Charge transfer with five strictly correlated electrons on 9 sites of a square lattice

A finite lattice model has five electrons, at most one per site. The sites are A (0,0), B (0,1), C (4,0), D (4,1), E (2,2), F (3,2), G (4,2), H (5,2), J (4,3):

  A       C
  B       D
      E F G H
          J

The softened Coulomb pair energy 120/√(r² + 2) is rounded to w = 69, 60, 49, 45, 38, 36, 35, 31, 28, 28, 26, 23, 23, 22 at squared distances r² = 1, 2, 4, 5, 8, 9, 10, 13, 16, 17, 20, 25, 26, 29. For 0 ≤ x ≤ 0.7 the mean occupations are ρ = A 0.9, B 1 − x, C 0.3 + x, D 0.4, E 1 − x, F 0.6, G 0.4, H 0.1 + x, J 0.3. A plan is a mixture of configurations (lists of occupied sites) with these means, and V(x) is the least mean repulsion of any plan.

The pair energies are
   B  C  D  E  F  G  H  J
A 69 28 28 38 31 26 22 23
B    28 28 45 35 28 23 26
C       69 38 45 49 45 36
D          45 60 69 60 49
E             69 49 36 45
F                69 49 60
G                   69 69
H                      60

Lower bounds. For a potential u on the sites, let c be the least of repulsion minus summed u over the 126 configurations. Averaging over a plan gives V(x) ≥ c + Σ u_i ρ_i(x), a line of slope u_C + u_H − u_B − u_E. Each u below is optimal at the stated x, and a configuration that attains c is in brackets.
1. At x = 0, u = (9, 23, 5, 31, 56, 66, 42, 0, 14) has c = 398 − 135 = 263 (ABCEG) and Σuρ = 161.6 − 74x, so V ≥ 424.6 − 74x.
2. At x = 0.7, u = (0, 5, 37, 67, 18, 50, 62, 37, 29) has c = 384 − 138 = 246 (ABCDJ) and Σuρ = 128.1 + 51x, so V ≥ 374.1 + 51x.
3. Lines 1 and 2 cross at x ≈ 0.40, where u = (0, 10, 16, 46, 36, 49, 48, 15, 16) has c = 408 − 123 = 285 (ABCFG) and Σuρ = 124.1 − 15x, so V ≥ 409.1 − 15x.
4. Lines 1 and 3 cross at x ≈ 0.26, where u = (4, 16, 0, 30, 50, 63, 51, 10, 22) has c = 408 − 134 = 274 (ABCFG) and Σuρ = 147.4 − 56x, so V ≥ 421.4 − 56x.
5. Lines 2 and 3 cross at x ≈ 0.53, where u = (0, 7, 30, 60, 33, 63, 62, 29, 30) has c = 408 − 162 = 246 (ABCFG) and Σuρ = 147.5 + 19x, so V ≥ 393.5 + 19x.
6. Lines 1 and 4 cross at x ≈ 0.18, where u = (8, 20, 4, 31, 54, 64, 41, 0, 12) has c = 398 − 127 = 271 (ABCEG) and Σuρ = 153.2 − 70x, so V ≥ 424.2 − 70x.
7. Lines 3 and 4 cross at x = 0.3, where u = (0, 12, 13, 43, 38, 51, 47, 14, 18) has c = 408 − 123 = 285 (ABCFG) and Σuρ = 127.3 − 23x, so V ≥ 412.3 − 23x.
8. Lines 3 and 5 cross at x ≈ 0.46, where u = (0, 10, 30, 60, 36, 63, 62, 29, 30) has c = 408 − 165 = 243 (ABCFG) and Σuρ = 153.5 + 13x, so V ≥ 396.5 + 13x.
9. Lines 2 and 5 cross at x ≈ 0.61, where u = (0, 7, 37, 67, 20, 52, 64, 37, 31) has c = 384 − 142 = 242 (ABCDJ) and Σuρ = 134.7 + 47x, so V ≥ 376.7 + 47x.
10. Lines 1 and 6 cross at x = 0.1, where u = (8, 21, 4, 31, 55, 65, 42, 0, 13) has c = 398 − 130 = 268 (ABCEG) and Σuρ = 156.5 − 72x, so V ≥ 424.5 − 72x.
11. Lines 4 and 7 cross at x ≈ 0.28, where u = (0, 12, 4, 34, 38, 51, 47, 14, 18) has c = 408 − 114 = 294 (ABCFG) and Σuρ = 121 − 32x, so V ≥ 415 − 32x.

Upper bounds. At both ends, and wherever the highest line changes, a plan attains it:
x = 0: 0.2 ABCEG + 0.2 ABDEF + 0.2 ABDEJ + 0.2 ABEFG + 0.1 ABEFH + 0.1 BCEFJ costs 0.2·398 + 0.2·448 + 0.2·396 + 0.2·459 + 0.1·417 + 0.1·427 = 424.6.
Lines 1 and 10, x = 0.1/2 = 0.05: 0.25 ABDEJ + 0.2 ABEFG + 0.15 ABCEG + 0.15 ABDEF + 0.1 BCEFH + 0.05 ABCFG + 0.05 ABEFH + 0.05 ACEFJ costs 0.25·396 + 0.2·459 + 0.15·398 + 0.15·448 + 0.1·413 + 0.05·408 + 0.05·417 + 0.05·413 = 420.9.
Lines 10 and 6, x = 0.3/2 = 0.15: 0.2 ABDEG + 0.15 ABCFG + 0.15 ABDEJ + 0.15 ABEFH + 0.15 ACEFJ + 0.1 BCEFH + 0.05 ABCEG + 0.05 ABDEF costs 0.2·425 + 0.15·408 + 0.15·396 + 0.15·417 + 0.15·413 + 0.1·413 + 0.05·398 + 0.05·448 = 413.7.
Lines 6 and 4, x = 2.8/14 = 0.2: 0.2 ABCFG + 0.2 ABDEG + 0.2 ABDEJ + 0.1 ABEFH + 0.1 ACEFH + 0.1 ACEFJ + 0.1 BCEFH costs 0.2·408 + 0.2·425 + 0.2·396 + 0.1·417 + 0.1·401 + 0.1·413 + 0.1·413 = 410.2.
Lines 4 and 11, x = 6.4/24 = 4/15: 4/15 ACEFH + 0.2 ABCFG + 0.2 ABDEJ + 2/15 ABDEG + 1/15 ABDFJ + 1/15 BCEFH + 1/30 ABEGH + 1/30 BCEGJ costs (4/15)·401 + 0.2·408 + 0.2·396 + (2/15)·425 + (1/15)·409 + (1/15)·413 + (1/30)·405 + (1/30)·413 = 6097/15.
Lines 11 and 7, x = 2.7/9 = 0.3: 0.3 ACEFH + 0.2 ABDEG + 0.1 ABCFG + 0.1 ABCFH + 0.1 ABDEJ + 0.1 ABDFJ + 0.1 BCEGJ costs 0.3·401 + 0.2·425 + 0.1·408 + 0.1·375 + 0.1·396 + 0.1·409 + 0.1·413 = 405.4.
Lines 7 and 3, x = 3.2/8 = 0.4: 0.2 ABDFH + 0.2 ACEFH + 0.2 ACEGJ + 0.1 ABCFG + 0.1 ABCFH + 0.1 ABDEG + 0.1 BCDEJ costs 0.2·405 + 0.2·401 + 0.2·401 + 0.1·408 + 0.1·375 + 0.1·425 + 0.1·409 = 403.1.
Lines 3 and 8, x = 12.6/28 = 0.45: 0.25 ABDFH + 0.15 ABCFG + 0.15 ACEFH + 0.15 ACEGJ + 0.1 ACEGH + 0.1 BCDEJ + 0.05 ABCFH + 0.05 ACDEJ costs 0.25·405 + 0.15·408 + 0.15·401 + 0.15·401 + 0.1·400 + 0.1·409 + 0.05·375 + 0.05·399 = 402.35.
Lines 8 and 5, x = 3/6 = 0.5: 0.2 ABDFH + 0.2 ACEGH + 0.1 ABCFG + 0.1 ABCFH + 0.1 ACDEJ + 0.1 ACEFH + 0.1 ACEGJ + 0.1 BCDFJ costs 0.2·405 + 0.2·400 + 0.1·408 + 0.1·375 + 0.1·399 + 0.1·401 + 0.1·401 + 0.1·436 = 403.
Lines 5 and 9, x = 16.8/28 = 0.6: 0.4 ACEGH + 0.2 ABCFH + 0.2 ACDFJ + 0.1 ABDFH + 0.1 BCDFJ costs 0.4·400 + 0.2·375 + 0.2·429 + 0.1·405 + 0.1·436 = 404.9.
Lines 9 and 2, x = 2.6/4 = 0.65: 0.35 ACEGH + 0.25 ACDFJ + 0.15 ABCFH + 0.1 BCDFH + 0.05 ABCGH + 0.05 ABDFH + 0.05 ACFHJ costs 0.35·400 + 0.25·429 + 0.15·375 + 0.1·442 + 0.05·387 + 0.05·405 + 0.05·399 = 407.25.
x = 0.7: 0.3 ACEGH + 0.2 ACDFJ + 0.1 ABCFH + 0.1 ABCGH + 0.1 ACDFH + 0.1 ACFHJ + 0.1 BCDFH costs 0.3·400 + 0.2·429 + 0.1·375 + 0.1·387 + 0.1·437 + 0.1·399 + 0.1·442 = 409.8.
Mixing neighbouring plans attains it in between, so V is exact throughout. Its greatest sag below its end-to-end chord is 13.04, and relative to that the largest gap was 64% with 2 lines, 19% with 3 or 4, 6.1% with 5 or 6, 1.9% with 7 and 1.7% with 8 to 10.

At a kink two potentials are optimal, so their difference stops a combination of counts n from fluctuating:
x | slope | in every optimal plan
0.05 | −74 → −72 | n(DGH) − n(B) = 0
0.15 | −72 → −70 | n(ACDH) = 2
0.2 | −70 → −56 | 14n(GHJ) + 3n(DF) = 17
4/15 | −56 → −32 | n(CDH) − n(EF) = 0
0.3 | −32 → −23 | n(CD) = 1
0.4 | −23 → −15 | 5n(CD) + 3n(GH) + 2n(A) = 10, and also n(ACD) = 2
0.45 | −15 → 13 | n(ABE) = 2
0.5 | 13 → 19 | n(BE) = 1
0.6 | 19 → 47 | 8n(H) + 7n(CD) + 2n(G) + n(J) − 11n(F) − 13n(E) = 4, and also n(EF) = 1
0.65 | 47 → 51 | n(ACDH) = 3
For any bias b between −15 and 13, V(x) − bx is least at x = 0.45.